The ground-state spin of Fe₆ as a sulfide-bridged prismane

Sites 1, 3, 4, 5, 6 are Fe³⁺ (s = 5/2); site 2 is Fe²⁺ (s = 2). H = Σ J Sᵢ·Sⱼ over 12 bonds (model values, cm⁻¹):
J = 300 on 1–3, 1–5, 3–5, 4–6
J = 200 on 1–6, 3–4, 4–5, 5–6
J = 100 on 1–2, 2–3, 2–4, 2–6
Without diagonalizing, which total spin from 1/2 to 29/2 has the least energy E(S)? M is the total Sᶻ.

Bounds are rounded outwards (lower ones down, upper ones up). Differences and the percentage come from the printed bounds.

Lieb–Mattis fails on the loop 1–2–3–1, with its 3 antiferromagnetic bonds. A best collinear state turns 3, 6 down and frustrates 1–2, 1–5, 2–4, 4–5, for an energy −14500 + 2×4125 = −6250 and |M| = 9/2. Others tie with it at |M| = 1/2.

S(A) sums the spins on the sites A, and a ⊗ b → c gives the sizes of two spins and of their sum. In a coupled state Sᵢ acts as gᵢS(A) (projection theorem), with g = 1 at first. Joining A to B adds the energy K times the product S(A)·S(B), where K = Σ J gᵢgⱼ over the bonds between them:
  Align S(1,4) to 5: g = 1/2.
  Align S(2,5) to 9/2: g = 4/9 for s = 2 and 5/9 for s = 5/2.
  Align S(3,6) to 5: g = 1/2.
  S(1,4) with S(3,6), 5 ⊗ 5 → 4: product (20 − 30 − 30)/2 = −20, K = 2×300×(1/2)×(1/2) + 2×200×(1/2)×(1/2) = 250, energy −5000; g scales by 1/2 and 1/2.
  S(1,3,4,6) with S(2,5), 4 ⊗ 9/2 → 1/2: product (0.75 − 20 − 24.75)/2 = −22, K = 4×100×(1/4)×(4/9) + 2×300×(1/4)×(5/9) + 2×200×(1/4)×(5/9) = 550/3, energy −12100/3.
So min E ≤ −5000 − 12100/3 = −27100/3, with S = 1/2. A matrix-product state certifies E(3/2) ≤ −9168.3. Any sector with a lower bound above that is out.

Split H − 900M into solvable pieces, whose minima add up to a lower bound. M′ is a piece's own M:
  100 S₄·S₆ − 100M′ is least at 5/2 ⊗ 5/2 → 0: 100×(−8.75) − 100×0 = −875
  50 S(1,2,6)² − 300M′ is least at spin 2: 50×6 − 300×2 = −300; likewise S(2,3,4)²
  125 S(1,3,5)² − 375M′ is least at spin 1/2: 125×0.75 − 375×(1/2) = −93.75
  25 S(1,5,6)² − 125M′ is least at spin 3/2: 25×3.75 − 125×(3/2) = −93.75; likewise S(3,4,5)²
  75 S(4,5,6)² − 275M′ is least at spin 3/2: 75×3.75 − 275×(3/2) = −131.25
  50 S(1,4)·S(3,6) − 100M′ is least at 5 ⊗ 5 → 1: 50×(−29) − 100×1 = −1550
Bonds in several pieces get their full J: 250 + 50 = 300 on 1–3, 1–5; 100 + 2×50 = 200 on 1–6; 150 + 50 = 200 on 4–5; 150 + 100 + 50 = 300 on 4–6 (and bonds equivalent by symmetry). The pieces' fields total 375 + 300 + 125 + 100 = 900 on 1, 3; 2×300 = 600 on 2; 300 + 275 + 125 + 2×100 = 900 on 4, 6; 375 + 275 + 2×125 = 900 on 5. The field missing on single spins costs at most 300×2 = 600. Subtract the squares' s(s+1) terms, 8912.5. The sum is −875 − 2×300 − 93.75 − 2×93.75 − 131.25 − 1550 − 600 − 8912.5 = −12950, so at M = S, E(S) ≥ −12950 + 900S. That reaches −9168.3 at S ≈ 4.20, and excludes S ≥ 9/2.

A moment bound minimizes ⟨H⟩ requiring only ⟨O†O⟩ ≥ 0 for spin polynomials O of a given degree (at degree 3, scalars and vectors on connected sites), and that S² acts as S(S+1) in the moments used. Optimality adds two facts about a sector's lowest state: ⟨[H, Sᵢ·Sⱼ×Sₖ]⟩ = 0, and ⟨[O, [H, O]]⟩ ≥ 0 for O = Σ c Sᵢ·Sⱼ. Certified bounds on E(S) (costs are for S = 3/2), with a dash where one wasn't run:
S | multiplets | degree 1 (9 moments, <0.1 s) ≥ | degree 2 (75, <0.1 s) ≥ | + optimality (75, 0.1 s) ≥ | + degree 3 (415, 2 s) ≥ | trial ≤
1/2 | 195 | −10708.2 | −9159.3 | −9156.5 | −9149.9 | −9146.8
3/2 | 360 | −10729.7 | −9182.0 | −9178.9 | −9168.5 | −9168.3
5/2 | 475 | −10482.3 | −8929.3 | −8926.0 | −8915.4 | −8915.2
7/2 | 530 | −9980.0 | −8401.5 | – | – | –
At S = 1/2 the degree 3 minimization didn't converge, so that bound holds but may be needlessly low.
The spins not listed are already excluded.

Degree 1 removes none; degree 2 removes S = 1/2, 5/2 and 7/2. E(3/2) is enclosed to 0.2 cm⁻¹ (0.0022% of 9168.3). So the ground state has S = 3/2, and not the collinear 1/2 or 9/2. The lowest level of another spin lies between −9149.9 + 9168.3 = 18.4 and −9146.8 + 9168.5 = 21.7 cm⁻¹ higher.

Uncertified mean ⟨Sᶻᵢ⟩ at M = S = 3/2 in the last relaxation (trial state in brackets): −0.55 (−0.55) on {1,3}, 1.66 (1.66) on {2}, −0.30 (−0.30) on {4,6}, 1.52 (1.53) on {5}. Over all sites they add up to M, apart from rounding.